The fourth gap of the optical superlattice 4 cos 2x − 6 cos 6x

An atom on the infinite line has H = −d²/dx² + V with V = 4 cos 2x − 6 cos 6x, of period π, in recoil units. Bound the gap between bands 4 and 5.

Bounds are rounded outwards (lower ones down, upper ones up). Percentages, and bounds on the gap for this V, come from the printed numbers.

V is even, so by Floquet theory gap n lies between the levels aₙ and bₙ that grow out of cos nx and sin nx. Here they are a₄ and b₄, of period π. Subdividing the period proves V ≥ v = −8.11, against −10 from the amplitudes alone.

a₄ is the third level among 1, cos 2x, cos 4x, …, where
V × 1 = 4 cos 2x − 6 cos 6x
V cos 2x = 2 − cos 4x − 3 cos 8x
V cos 4x = −cos 2x + 2 cos 6x − 3 cos 10x
V cos 6x = −3 + 2 cos 4x + 2 cos 8x − 3 cos 12x
Twice the mean of f(H − E)g, for f and g up to cos 6x, is the matrix

  [−2E, 4, 0, −6]
  [4, 4 − E, −1, 0]
  [0, −1, 16 − E, 2]
  [−6, 0, 2, 36 − E]

At E = 15.89 its pivots in Gaussian elimination (exact in sign) are −31.8, −11.4, 0.198 and −0.291. As three are negative, min–max gives a₄ < 15.89. On the omitted waves H − E ≥ q² + v − E, where q ≥ 8 is the wave number. So the Schur complement is at least the matrix minus Σ uuᵀ/(q² + v − E), with u each wave's column of couplings. For the lower bound take E = 15.77:

omitted | u | denominator
cos 8x | (0, −3, 0, 2) | 64 − 8.11 − 15.77 = 40.12
cos 10x | (0, 0, −3, 0) | 100 − 8.11 − 15.77 = 76.12
cos 12x | (0, 0, 0, −3) | 144 − 8.11 − 15.77 = 120.12

The entries that change are
(2, 2): −11.77 − 9/40.12 ≈ −11.994327
(2, 4): 0 + 6/40.12 ≈ 0.149551
(3, 3): 0.23 − 9/76.12 ≈ 0.111766
(4, 4): 20.23 − 4/40.12 − 9/120.12 ≈ 20.055374

The pivots become −31.5, −11.5, 0.199 and 0.0256. As only two are negative, a₄ ≥ 15.77.

b₄ is the second level among sin 2x, sin 4x, sin 6x, …, where
V sin 2x = 5 sin 4x − 3 sin 8x
V sin 4x = 5 sin 2x + 2 sin 6x − 3 sin 10x
V sin 6x = 2 sin 4x + 2 sin 8x − 3 sin 12x
V sin 8x = −3 sin 2x + 2 sin 6x + 2 sin 10x − 3 sin 14x
Up to sin 8x the matrix is

  [4 − E, 5, 0, −3]
  [5, 16 − E, 2, 0]
  [0, 2, 36 − E, 2]
  [−3, 0, 2, 64 − E]

At E = 17.59 its pivots are −13.6, 0.250, 2.38 and −7.15. As two are negative, b₄ < 17.59. For the lower bound take E = 17.48:

omitted | u | denominator
sin 10x | (0, −3, 0, 2) | 100 − 8.11 − 17.48 = 74.41
sin 12x | (0, 0, −3, 0) | 144 − 8.11 − 17.48 = 118.41
sin 14x | (0, 0, 0, −3) | 196 − 8.11 − 17.48 = 170.41

The entries that change are
(2, 2): −1.48 − 9/74.41 ≈ −1.600951
(2, 4): 0 + 6/74.41 ≈ 0.080634
(3, 3): 18.52 − 9/118.41 ≈ 18.443993
(4, 4): 46.52 − 4/74.41 − 9/170.41 ≈ 46.413430

The pivots become −13.5, 0.254, 2.67 and 4.44. As only one is negative, b₄ ≥ 17.48.

So 1.59 ≤ b₄ − a₄ ≤ 1.82. With other numbers of waves in each sector:

waves | a₄ | b₄ | uncertainty/gap | time
3 | [15.65, 16.09] | [17.47, 17.62] | 34% | 4 ms
4 | [15.77, 15.89] | [17.48, 17.59] | 13% | 3 ms
5 | [15.76, 15.89] | [17.4925, 17.4939] | 7.7% | 2 ms
6 | [15.7807, 15.7819] | [17.492671, 17.492754] | 0.075% | 2 ms
7 | [15.780819, 15.780869] | [17.492673, 17.492718] | 0.0055% | 2 ms
8 | [15.780819, 15.780869] | [17.49267536, 17.49267570] | 0.0029% | 3 ms
9 | [15.78082114, 15.78082144] | [17.49267537, 17.49267539] | 1.9×10⁻⁵% | 2 ms

The gap therefore lies in [1.71185393, 1.71185425].

Perturbatively, a₄ − b₄ is about twice the amplitude for scattering from wave number −4 to 4. Keeping only forward steps:
−4 → −2 → 0 → 2 → 4: 2×2×2×2/(12×16×12) ≈ 0.00694
−4 → −2 → 4: 2×(−3)/12 ≈ −0.500
−4 → 2 → 4: (−3)×2/12 ≈ −0.500
Twice their sum is about −1.99, which is 1.16 times the true value.

Changing one amplitude:

amplitude of cos 6x | a₄ − b₄
6 | [1.75, 1.76]
0 | [0.0135, 0.0136]
−3 | [−0.919, −0.918]
−6 | [−1.72, −1.71]
−12 | [−2.72, −2.71]
−18 | [−3.15, −3.14]

The change of sign proves that gap 4 closes for some amplitude between −3 and 0.